Classical spins with compass and off-diagonal terms on the square lattice, with J₁, K₁, J₂ and Γ₂

The infinite square lattice consists of the integer points (x, y), with metric R² = x² + y². Each site has a classical unit vector S in three dimensions, and each pair of class 1 has the energy J₁ S·S′ + K₁(n·S)(n·S′) and each pair of class 2 has the energy J₂ S·S′ − Γ₂ n_αn_β(S_αS′_β + S_βS′_α). For the separation (x, y) from S to S′, n is the shortest integer vector along (x, y, 0), and α, β are the axes on which n is not zero.

class | R² | example | pairs per site
1 | 1 | (0,0) to (1,0) | 2
2 | 2 | (0,0) to (1,1) | 2

Bound the ground-state energy per site, E₀, for (J₁, K₁, J₂, Γ₂) = (−1, −5, 1, −3), (6, −5, 1, −2), (−4, −4, −1, 3) and (2, −1, 1, 1).

Decimal bounds are rounded outwards (lower ones down, upper ones up). Gaps come from the printed bounds.

The Luttinger–Tisza method relaxes |S| = 1 on every site to ⟨|S|²⟩ = 1 on average. The energy is then a quadratic form in Fourier modes, so E₀ ≥ min λ(k), where λ is the lowest eigenvalue of Λ = ½ Σ M e^(ik·r), summed over the separations r, with M the matrix of a bond S·MS′. Here k·r = ux + vy. The nonzero upper entries are
Λ(x,x) = J₁(cos u + cos v) + K₁ cos u + 2J₂ cos u cos v
Λ(x,y) = 2Γ₂ sin u sin v
Λ(y,y) = J₁(cos u + cos v) + K₁ cos v + 2J₂ cos u cos v
Λ(z,z) = J₁(cos u + cos v) + 2J₂ cos u cos v

Symmetric points of the zone, with some exact eigenvalues, are:
k₁ = (0°, 0°): 2J₁ + 2J₂, 2J₁ + K₁ + 2J₂ (×2)
k₂ = (180°, 0°): −K₁ − 2J₂, −2J₂, K₁ − 2J₂
k₃ = (180°, 180°): 2J₂ − 2J₁ − K₁ (×2), 2J₂ − 2J₁

For (−1, −5, 1, −3), the largest singular value of M is 6 in class 1 and 4 in class 2, so term by term E₀ ≥ −2·6 − 2·4 = −20.
In floating point, λ = −5, −7, 4 at the symmetric points. The least found is −7.5312, at k = (64.1°, 64.1°). A grid of N steps along each reciprocal period misses at most B(2π/N)²/8, where B sums bounds on Λ's second derivatives in those phases. With B = 28, the grids N = 8, 64, 8192 (refined only where needed, in interval arithmetic) have the least λ = −7.0711, −7.52225, −7.5312, and so prove E₀ ≥ −9.3, −7.556, −7.5313. The eigenvector there is linearly polarized.
Coplanar spins, optimized in the 12-site cell with periods (2,3), (−2,3) (directions not listed), have energies per site, coupling by coupling, of (−0.4935, −1.3981, 0, −5.1342) and E ≤ −7.0258. So −7.5313 ≤ E₀ ≤ −7.0258. Relative to the size of the upper bound, the gaps were 185% (terms) and 7.2% (Luttinger–Tisza).

For (6, −5, 1, −2), the largest singular value of M is 6 in class 1 and 3 in class 2, so term by term E₀ ≥ −2·6 − 2·3 = −18.
Here λ = 9, −7, −10 at the symmetric points. The least found is −10, at k₃. With B = 24, the grids N = 8, 64, 8192 each have the least λ = −10, and so prove E₀ ≥ −11.9, −10.029, −10.0001.
Collinear spins with periods (1,1), (1,−1), pointing along [0,0,−1] at (0,0); [0,0,1] at (1,0), have energies (−12, 0, 2, 0) and E = −10. So −10.0001 ≤ E₀ ≤ −10. The gaps were 80% (terms) and 0.0010% (Luttinger–Tisza, all from the grid and rounding).

For (−4, −4, −1, 3), the largest singular value of M is 8 in class 1 and 4 in class 2, so term by term E₀ ≥ −2·8 − 2·4 = −24.
Here λ = −14, −2, 6 at the symmetric points. The least found is −14, at k₁. With B = 32, the grids N = 8, 64, 8192 each have the least λ = −14, and so prove E₀ ≥ −16.5, −14.039, −14.0001.
Parallel spins along (0,1,0) have energies (−8, −4, −2, 0) and E = −14. So −14.0001 ≤ E₀ ≤ −14. The gaps were 71% (terms) and 0.00071% (Luttinger–Tisza, all from the grid and rounding).

For (2, −1, 1, 1), the largest singular value of M is 2 in class 1 and 2 in class 2, so term by term E₀ ≥ −2·2 − 2·2 = −8.
Here λ = 5, −3, −2 at the symmetric points. The least found is −3, at k₂. With B = 12, the grids N = 8, 64, 8192 each have the least λ = −3, and so prove E₀ ≥ −3.93, −3.015, −3.0001.
Collinear spins with periods (1,0), (0,2), pointing along [1,0,0] at (0,0); [−1,0,0] at (0,1), have energies (0, −1, −2, 0) and E = −3. So −3.0001 ≤ E₀ ≤ −3. The gaps were 167% (terms) and 0.0033% (Luttinger–Tisza, all from the grid and rounding).